An electron in a disc with a magnetic field: hypervirial bounds

In effective atomic units, H = ½(−i∇ + A)² acts in the 2D continuum region r < 5, with ψ = 0 at r = 5. The vector potential A_φ = 0.125r describes a uniform field B = 0.25. States go as e^(imφ). Use moments of the density to locate E, the lowest level with m = −1, and its force on the wall at r = R = 5, meaning −∂E/∂R at fixed potential. Levels are counted within that sector.

Bounds, including intermediate ones, are rounded outwards (lower ones down, upper ones up), and the e at which the search starts is rounded down. Gaps come from the printed numbers.

Here ½(m/r + A_φ)² = 0.5/r² − 0.125 + 0.0078125r². With r = 5x and e = 50E, u = √r × (radial function) obeys −u″ + Qu = eu, where Q = (3/4)/x² − 25/4 + (625/64)x². Let ∫u² dx = 1 and w = u′(1)². For g(0) = 0, the commutator with g∂ + ∂g gives ⟨Dg⟩ = g(1)w, where Dg = ½g‴ + 2(e − Q)g′ − Q′g. So
  g = x: w = 2e + 25/2 − (625/16)⟨x²⟩
  g = x²: w = 4e⟨x⟩ − (3/2)⟨1/x⟩ + 25⟨x⟩ − (1875/32)⟨x³⟩
  g = x³: w = 6e⟨x²⟩ + (75/2)⟨x²⟩ − (625/8)⟨x⁴⟩
  g = x⁴: w = 8e⟨x³⟩ + (15/2)⟨x⟩ + 50⟨x³⟩ − (3125/32)⟨x⁵⟩
  g = x⁵: w = 10e⟨x⁴⟩ + 24⟨x²⟩ + (125/2)⟨x⁴⟩ − (1875/16)⟨x⁶⟩
  g = x⁶: w = 12e⟨x⁵⟩ + (105/2)⟨x³⟩ + 75⟨x⁵⟩ − (4375/32)⟨x⁷⟩
  g = x⁷: w = 14e⟨x⁶⟩ + 96⟨x⁴⟩ + (175/2)⟨x⁶⟩ − (625/4)⟨x⁸⟩
  g = x⁸: w = 16e⟨x⁷⟩ + (315/2)⟨x⁵⟩ + 100⟨x⁷⟩ − (5625/32)⟨x⁹⟩
If Dg > 0 inside and g(1) ≤ 0, the two sides have opposite signs, so no level has that e. Dg is linear in e, so checking two energies excludes all between. The windows below are placed knowing the levels, from local-energy bounds.

Since −0.125 + 0.0078125r² ≥ −0.125, and the lowest level without it is at least 0.2936, E ≥ 0.1686. The search therefore starts at e = 8.

g = 3x − 10x² + 76x³ − 309x⁴ + 512x⁵ − 374x⁶ + 102x⁷ has g(1) = 0 and
  x·Dg = e(6x − 40x² + 456x³ − 2472x⁴ + 5120x⁵ − 4488x⁶ + 1428x⁷) + 15 + (75/2)x − (5135/2)x² + (240333/16)x³ − (551985/16)x⁴ + (71709/2)x⁵ + (68025/32)x⁶ − 51075x⁷ + (818125/16)x⁸ − (31875/2)x⁹.
At e = 8 that is 15 + (171/2)x − (5775/2)x² + (298701/16)x³ − (868401/16)x⁴ + (153629/2)x⁵ − (1080903/32)x⁶ − 39651x⁷ + (818125/16)x⁸ − (31875/2)x⁹, which stays above 0.61 on 0 < x < 1, coming closest near x = 0.24.
At e = 10.5 that is 15 + (201/2)x − (5975/2)x² + (316941/16)x³ − (967281/16)x⁴ + (179229/2)x⁵ − (1439943/32)x⁶ − 36081x⁷ + (818125/16)x⁸ − (31875/2)x⁹, which stays above 0.11 on 0 < x < 1, coming closest near x = 0.51.
This excludes 8 ≤ e ≤ 10.5.

g = 13x − 63x² + 448x³ − 1990x⁴ + 3947x⁵ − 3829x⁶ + 1806x⁷ − 332x⁸ has g(1) = 0 and
  x·Dg = e(26x − 252x² + 2688x³ − 15920x⁴ + 39470x⁵ − 45948x⁶ + 25284x⁷ − 5312x⁸) + 189/2 + (325/2)x − 16500x² + (1776323/16)x³ − (9498595/32)x⁴ + (770127/2)x⁵ − (2322065/16)x⁶ − (4872225/16)x⁷ + (15689475/32)x⁸ − (564375/2)x⁹ + (466875/8)x¹⁰.
At e = 10.5 that is 189/2 + (871/2)x − 19146x² + (2227907/16)x³ − (14847715/32)x⁴ + (1598997/2)x⁵ − (10041329/16)x⁶ − (624513/16)x⁷ + (13904643/32)x⁸ − (564375/2)x⁹ + (466875/8)x¹⁰, which stays above 0.66 on 0 < x < 1, coming closest near x = 0.24.
At e = 11 that is 189/2 + (897/2)x − 19272x² + (2249411/16)x³ − (15102435/32)x⁴ + (1638467/2)x⁵ − (10408913/16)x⁶ − (422241/16)x⁷ + (13819651/32)x⁸ − (564375/2)x⁹ + (466875/8)x¹⁰, which stays above 0.058 on 0 < x < 1, coming closest near x = 0.50.
This excludes 10.5 ≤ e ≤ 11.

g = 2x − x² − 242x³ + 1112x⁴ − 1878x⁵ + 1379x⁶ − 372x⁷ has g(1) = 0 and
  x·Dg = e(4x − 4x² − 1452x³ + 8896x⁴ − 18780x⁵ + 16548x⁶ − 5208x⁷) + 3/2 + 25x + 8315x² − (433801/8)x³ + (4097795/32)x⁴ − (536723/4)x⁵ − (20675/4)x⁶ + (1500225/8)x⁷ − (6033125/32)x⁸ + 58125x⁹.
At e = 20 that is 3/2 + 105x + 8235x² − (666121/8)x³ + (9791235/32)x⁴ − (2039123/4)x⁵ + (1303165/4)x⁶ + (666945/8)x⁷ − (6033125/32)x⁸ + 58125x⁹, which stays above 1.4 on 0 < x < 1, coming closest near x = 0.
At e = 27 that is 3/2 + 133x + 8207x² − (747433/8)x³ + (11783939/32)x⁴ − (2564963/4)x⁵ + (1766509/4)x⁶ + (375297/8)x⁷ − (6033125/32)x⁸ + 58125x⁹, which stays above 0.47 on 0 < x < 1, coming closest near x = 0.75.
This excludes 20 ≤ e ≤ 27.

Local-energy bounds show that the lowest level is the only one between e = 11 and 20, with the next Δ ≈ 34.6 higher. For each degree of g, linear programs extend chains of excluded windows inwards from those two values until the steps become small, each aimed part of the way to the known level and checked exactly. On what is left, any g with g(1) = 1 puts w between the extremes of Dg.
degree | new windows | e ≥ | e ≤ | gap/Δ | w ≥ | w ≤ | seconds
4 | 0 | 11.0 | 20.0 | 0.26 | 21 | 40 | 0.06
6 | 0 | 11.0 | 20.0 | 0.26 | 22 | 40 | 0.08
8 | 9 | 11.1 | 12.8 | 0.049 | 22.6 | 25.5 | 0.2
10 | 17 | 11.52 | 11.64 | 0.0035 | 23.26 | 23.46 | 0.4
12 | 14 | 11.5906 | 11.5975 | 2.0e-4 | 23.381 | 23.394 | 0.5
14 | 11 | 11.5929 | 11.5972 | 1.2e-4 | 23.3857 | 23.3936 | 0.5
16 | 9 | 11.5947 | 11.5969 | 6.4e-5 | 23.3891 | 23.3931 | 0.7
The best of these give 0.231894 ≤ E ≤ 0.231938, and the force w/(2R³) = w/250 lies between 0.093556 and 0.093573.

The eigenfunction has e ≈ 11.60, ⟨x⟩ ≈ 0.5355 and ⟨x²⟩ ≈ 0.3149 (uncertified), so the first relation reads w ≈ 23.20 + 12.50 − 12.30 ≈ 23.4.